Certified correlations of a spin-½ Heisenberg strip with three sites, two pentagons and one hexagon per cell

Each cell n ∈ ℤ has spins aₙ, bₙ and cₙ of length ½ (ħ = 1), and

H = Σₙ [aₙ·bₙ + aₙ·cₙ + aₙ·bₙ₊₁ + bₙ·cₙ₊₁ + cₙ·aₙ₊₂].

Bound the mean of O = bₙ·aₙ₊₁, averaged over n, in every ground state, and then other correlations.

Bounds are rounded outwards (lower ones down, upper ones up). Widths come from the printed bounds.

The spectrum of O runs from −0.75 to 0.25. A matrix-product state of bond dimension χ = 48 has energy at most U = −1.5159 per cell. A ground state of H is a trial state for H + tΣₙO, so if that operator's energy is at least L(t), then t⟨O⟩ ≥ L(t) − U.

For t = 2, that operator is the sum of the translates of

K = 0.25 a₂·b₂ + 0.75 a₃·b₃ − 0.25 a₂·c₂ + 1.25 a₃·c₃ + 0.25 a₂·b₃ + 0.75 a₃·b₄ + b₂·c₃ + 0.75 c₁·a₃ + 0.25 c₂·a₄ + 1.75 b₂·a₃ + 0.25 b₃·a₄.

The lowest sectors of K begin at −2.123 for total spin ½, −2.121 for 3/2 and −1.890 for 5/2. So ⟨O⟩ ≥ (−2.123 + 1.5159)/2 ≥ −0.304.

Averaged over translations, any state's density matrix on the consecutive sites c₁, a₂, b₂, c₂, a₃, b₃, c₃, a₄, b₄, c₄, a₅ (written c₁…a₅) has equal marginals on its first and last eight spins. Minimizing the energy over all such matrices, at round values of t picked with hindsight from the optimization below, gives:

t | L(t) | ⟨O⟩
−5 | −2.539 | ≤ 0.205
−2 | −1.867 | ≤ 0.176
−1 | −1.727 | ≤ 0.212
0.5 | −1.679 | ≥ −0.327
1 | −1.715 | ≥ −0.200
2 | −1.945 | ≥ −0.215

With t optimized for each side, and shown rounded, the interval closes as follows. Each row rests on separate certificates, which are not printed. Widths are fractions of the operator's spectral range.

best cluster tried of each length, by L(0) | L(0) | best t (lower, upper) | ⟨O⟩ | width | time
a₁…a₃ | −2.286 | 2.76, −25.2 | −0.434 to 0.249 | 68% | 0.07 s
b₁…c₃ | −2.284 | 2.37, −8.5 | −0.344 to 0.238 | 58% | 0.1 s
c₁…b₄ | −1.848 | 1.77, −5.6 | −0.228 to 0.230 | 46% | 0.2 s
b₁…b₄ | −1.752 | 1.58, −4.1 | −0.209 to 0.211 | 42% | 0.5 s
c₁…a₅ | −1.672 | 1.38, −1.93 | −0.184 to 0.176 | 36% | 3 s

Without any U, c₁…a₅ allows −0.75 to 0.25; with U = −0.812 (χ = 1), −0.546 to 0.25; with U = −1.144 (χ = 2), −0.401 to 0.25; with U = −1.299 (χ = 4), −0.320 to 0.247; with U = −1.391 (χ = 8), −0.266 to 0.227.

The same method bounds other means. The last two columns, from the density matrix that gives L(0) and from the trial state, are uncertified.

operator | spectral range | proved on c₁…a₅ | width | at L(0) | trial state
aₙ·bₙ | 1 | −0.554 to 0.043 | 60% | −0.236 | −0.270
aₙ·cₙ | 1 | −0.416 to 0.084 | 50% | −0.120 | −0.133
aₙ·bₙ₊₁ | 1 | −0.578 to 0.084 | 66% | −0.392 | −0.333
bₙ·cₙ₊₁ | 1 | −0.597 to −0.184 | 41% | −0.468 | −0.389
cₙ·aₙ₊₂ | 1 | −0.608 to −0.156 | 45% | −0.456 | −0.390
bₙ·cₙ | 1 | −0.284 to 0.175 | 46% | −0.054 | −0.043
cₙ·aₙ₊₁ | 1 | −0.358 to 0.143 | 50% | −0.104 | −0.121
bₙ·aₙ₊₁ | 1 | −0.184 to 0.176 | 36% | 0.011 | −0.0004
cₙ·bₙ₊₁ | 1 | −0.209 to 0.196 | 41% | 0.026 | 0.050

The signs of ⟨aₙ·bₙ⟩, ⟨aₙ·cₙ⟩, ⟨aₙ·bₙ₊₁⟩, ⟨bₙ·cₙ⟩, ⟨cₙ·aₙ₊₁⟩, ⟨bₙ·aₙ₊₁⟩ and ⟨cₙ·bₙ₊₁⟩ stay open.